Ground-state bootstrap of an anharmonic well in a magnetic field

A spinless particle of unit mass and charge moves in ℝ², with ħ = 1, in a uniform field B = 4 across the plane. H = ½(p − A)² + V, with A = ½B(−y, x) and
  V = (x² − 1)² + 0.25y² + 0.5x²y².
Bound the ground energy E₀ on both sides.

Bounds, including those on trial energies, are rounded outwards (lower ones down, upper ones up). Widths, growth factors and percentages come from the printed numbers, and keep two significant digits.

Expanded,
  H = 0.5p_x² + 0.5p_y² − 2xp_y + 2yp_x + x⁴ + 0.5x²y² + 2.25y² + 1.
Means are averaged over the symmetries (x, y) → (−x, −y); y → −y with complex conjugation. The equations of motion are
  i[H, x] = p_x + 2y
  i[H, y] = p_y − 2x
  i[H, p_x] = 2p_y − 4x³ − xy²
  i[H, p_y] = −2p_x − x²y − 4.5y
and stationarity gives
  O = xy: ⟨xp_y⟩ + ⟨yp_x⟩ − 2⟨x²⟩ + 2⟨y²⟩ = 0
  O = xp_x: ⟨p_x²⟩ + 2⟨xp_y⟩ + 2⟨yp_x⟩ − 4⟨x⁴⟩ − ⟨x²y²⟩ = 0
  O = yp_y: ⟨p_y²⟩ − 2⟨xp_y⟩ − 2⟨yp_x⟩ − ⟨x²y²⟩ − 4.5⟨y²⟩ = 0
No operator lowers the ground energy, so ⟨O†[H, O]⟩ ≥ 0:
  O = x − iy: −⟨xp_y⟩ + ⟨yp_x⟩ + 2⟨x²⟩ + 2⟨y²⟩ + 1 ≥ 0
  O = p_x + ip_y: −2⟨p_x²⟩ − 2⟨p_y²⟩ + 4⟨x³p_y⟩ − ⟨x²yp_x⟩ + ⟨xy²p_y⟩ − 4.5⟨yp_x⟩ + 6.5⟨x²⟩ + 0.5⟨y²⟩ + 2.25 ≥ 0
  O = p_x − ip_y: 2⟨p_x²⟩ + 2⟨p_y²⟩ − 4⟨x³p_y⟩ + ⟨x²yp_x⟩ − ⟨xy²p_y⟩ + 4.5⟨yp_x⟩ + 6.5⟨x²⟩ + 0.5⟨y²⟩ + 2.25 ≥ 0
  O = p_x − ix: −⟨p_x²⟩ + 2⟨xp_y⟩ − 2⟨yp_x⟩ − 4⟨x⁴⟩ − ⟨x²y²⟩ + 6⟨x²⟩ + 0.5⟨y²⟩ + 0.5 ≥ 0
  O = p_y − iy: −⟨p_y²⟩ + 2⟨xp_y⟩ − 2⟨yp_x⟩ − ⟨x²y²⟩ + 0.5⟨x²⟩ − 4.5⟨y²⟩ + 2.75 ≥ 0
Products of x and p are Weyl-ordered.

The lowest Landau level and V ≥ 0 give E₀ ≥ 2. With mixed moments, H equals 2 + 0.5x²y² + Σ v†Gv, where the positive pivots of G's Gaussian elimination show that it is a sum of squares:
  v = (x², 1), G = [1, −1.005; −1.005, 1.038], pivots ≈ 1.0, 0.028
    v†Gv = x⁴ − 2.01x² + 1.038
  v = (p_y, ip_x, iy, x), G = [0.5, −0.489, −1.05, −1; −0.489, 0.5, 1, 0.988; −1.05, 1, 2.25, 2.08; −1, 0.988, 2.08, 2.01], pivots ≈ 0.50, 0.022, 0.012, 4.4×10⁻⁴
    v†Gv = 0.5p_x² + 0.5p_y² − 2xp_y + 2yp_x + 2.01x² + 2.25y² − 2.038
So E₀ ≥ 2.

By themselves, squares O†O with O above weight 2 add nothing, since their leading terms can't cancel. They count in the rows that impose both ⟨O†O⟩ ≥ 0 and ⟨O†[H, O]⟩ ≥ 0. The weights are 1 for x and y and 2 for each momentum. The table has the least and greatest ⟨H⟩ that the constraints allow, for all O up to a weight, from exactly checked semidefinite duals. The width between them is relative to E₀ − min V ≈ 2.66.

constraints | free moments | lower | upper | width | seconds
squares only | 9 | 2.03 | none | — | 0.06
both, weight 2 | 7 | 2.03 | 2.79 | 0.29 | 0.1
both, weight 3 | 15 | 2.614 | 2.751 | 0.052 | 0.2
both, weight 4 | 24 | 2.65453 | 2.677 | 0.0084 | 0.4
both, weight 5 | 39 | 2.6550270 | 2.6621 | 0.0027 | 1
both, weight 6 | 55 | 2.65503185 | 2.65503211 | 9.8×10⁻⁸ | 7

A trial state with 46 oscillator states a mode gives E₀ ≤ 2.65503187. With constraints left out at weight 4, each bound's distance from the opposite end of the best interval, [2.65503185, 2.65503187], grows by the factor in brackets:

restriction | lower | upper
momenta appear in no product | 2.44 (×430) | 2.77 (×5.2)
no product of two momenta | 2.639 (×32) | 2.696 (×1.9)
no O above weight 2 mixes variables | 2.633 (×44) | 2.714 (×2.7)
⟨O†[H, O]⟩ ≥ 0 only to weight 3, stationarity kept | 2.614 (×82) | 2.751 (×4.4)
⟨O†O⟩ only to weight 3 | 2.639 (×32) | 2.700 (×2.0)

With ⟨H⟩ at most the trial state's energy, the constraints bound other means, beside uncertified values.

mean of | certified at weight 4 | an optimum with squares only
L = xp_y − yp_x | [0.695, 0.736] | 1.30
x² + y² | [0.781, 0.799] | 1.14
x² − y² | [0.3695, 0.3720] | 0.86
(x² + y²)² | [1.068, 1.101] | not fixed

The trial states (x + iy)ᵐ exp(−(x² + y²)/4v) have energies
  m = 0: 0.25/v + 1 + 2.25v + 3.5v² ≤ 2.782 at v = 0.25
  m = 1: 0.5/v − 1 + 4.5v + 10.5v² ≤ 2.765 at v = 0.23
  m = 2: 0.75/v − 3 + 6.75v + 21v² ≤ 2.911 at v = 0.22
At B = 0, weight 4 and a trial state put the ground energy in [1.37316, 1.37335], so the diamagnetic shift is in [1.281681, 1.281872]. Keeping the zero-field state adds B²⟨x² + y²⟩/8 ≈ 2.065, which is 61% above the shift's upper bound. In other fields, at weight 4:

B | E₀ | ⟨xp_y − yp_x⟩
2 | [1.8120, 1.8137] | [0.0406, 0.0483]
6 | [3.521, 3.566] | [1.50, 1.95]
8 | [4.423, 4.473] | [2.50, 2.94]